Energy bounds for the spin-1 Heisenberg chain with bronze-mean bonds

An infinite chain has spins Sₙ of length 1 (ħ = 1). A bond of type A adds Sₙ·Sₙ₊₁ to H, and one of type B adds −0.5 Sₙ·Sₙ₊₁. The letters are those of the infinite word that A → AAAB, B → A generates. Bound the ground-state energy per site, e.

Bounds are rounded outwards (lower ones down, upper ones up). Gaps come from the printed bounds.

The word begins AAABAAABAAABAAAABAAABAAA. The letter counts transform by [[3, 1], [1, 0]], with leading eigenvalue (3 + √13)/2, so A and B have frequencies (1 + √13)/6 and (5 − √13)/6. Counting longer words in the substituted ones gives theirs likewise. Share each term equally among the windows of three spins that hold it. H is the sum of the windows' operators, so e is at least the mean of their lowest levels.

bonds | frequency | operator | lowest level
AA | (−2 + √13)/3 | 0.5 S₁·S₂ + 0.5 S₂·S₃ | −1.5
AB | (5 − √13)/6 | 0.5 S₁·S₂ − 0.25 S₂·S₃ | −1.1147
BA | (5 − √13)/6 | −0.25 S₁·S₂ + 0.5 S₂·S₃ | −1.1147

So e ≥ −1.3210.

On four spins equal shares give −1.3187. Shares may depend on the word, if they still add up along the chain. These optimized and rounded ones do better:

bonds | frequency | operator | lowest level
AAA | (−3 + √13)/2 | 0.3 S₁·S₂ + 0.4 S₂·S₃ + 0.3 S₃·S₄ | −1.5170
AAB | (5 − √13)/6 | 0.3 S₁·S₂ + 0.7 S₂·S₃ − 0.25 S₃·S₄ | −1.7403
ABA | (5 − √13)/6 | 0 | 0
BAA | (5 − √13)/6 | −0.25 S₁·S₂ + 0.7 S₂·S₃ + 0.3 S₃·S₄ | −1.7403

So e ≥ −1.2683.

On five spins equal shares give −1.2777. These optimized and rounded ones do better:

bonds | frequency | operator | lowest level
AAAA | (−7 + 2√13)/3 | 0.25 S₁·S₂ + 0.25 S₂·S₃ + 0.25 S₃·S₄ + 0.25 S₄·S₅ | −1.45755
AAAB | (5 − √13)/6 | 0.25 S₁·S₂ + 0.5 S₂·S₃ + 0.75 S₃·S₄ − 0.25 S₄·S₅ | −2.45634
AABA | (5 − √13)/6 | 0 | 0
ABAA | (5 − √13)/6 | 0 | 0
BAAA | (5 − √13)/6 | −0.25 S₁·S₂ + 0.75 S₂·S₃ + 0.5 S₃·S₄ + 0.25 S₄·S₅ | −2.45634

So e ≥ −1.2444.

From above, cut the chain into blocks in symmetrized ground states, so that cut bonds average to zero. For example, open blocks have ground energies −2.000 for A, −0.500 for B, −4.646 for AAA, −3.414 for AAB and −4.140 for ABA. Optimized cuts give e ≤ −0.929 for blocks of up to 2 spins, −1.104 for 4, −1.163 for 6, −1.175 for 8 and −1.186 for 10. With up to six, the main blocks are AAA (65% of the spins) and AAAA (35%). After 6 substitutions A and B become blocks of 1549 and 469 spins that tile the chain with the frequencies of A and B. On them, matrix-product states of bond dimension 16 have energies of at most −1876.12 and −568.16, so the mean energy over the mean length gives e ≤ −1.211.

In the optimized lower bounds below, each window may pass to the next any operator on their common spins, which can beat the shares printed above. A gap is the distance to −1.211, as a fraction of |e| ≈ 1.211.

spins | words | equal shares | gap | optimized | gap | time
3 | 3 | −1.3210 | 9.1% | −1.3210 | 9.1% | 0.2 s
4 | 4 | −1.3187 | 8.9% | −1.267 | 4.6% | 0.3 s
5 | 5 | −1.2777 | 5.5% | −1.241 | 2.5% | 0.7 s
6 | 6 | −1.275 | 5.3% | −1.228 | 1.4% | 3 s

Hence −1.228 ≤ e ≤ −1.211. The lower bound comes from the optimized windows of six spins in this table, by a separate certificate that is not printed.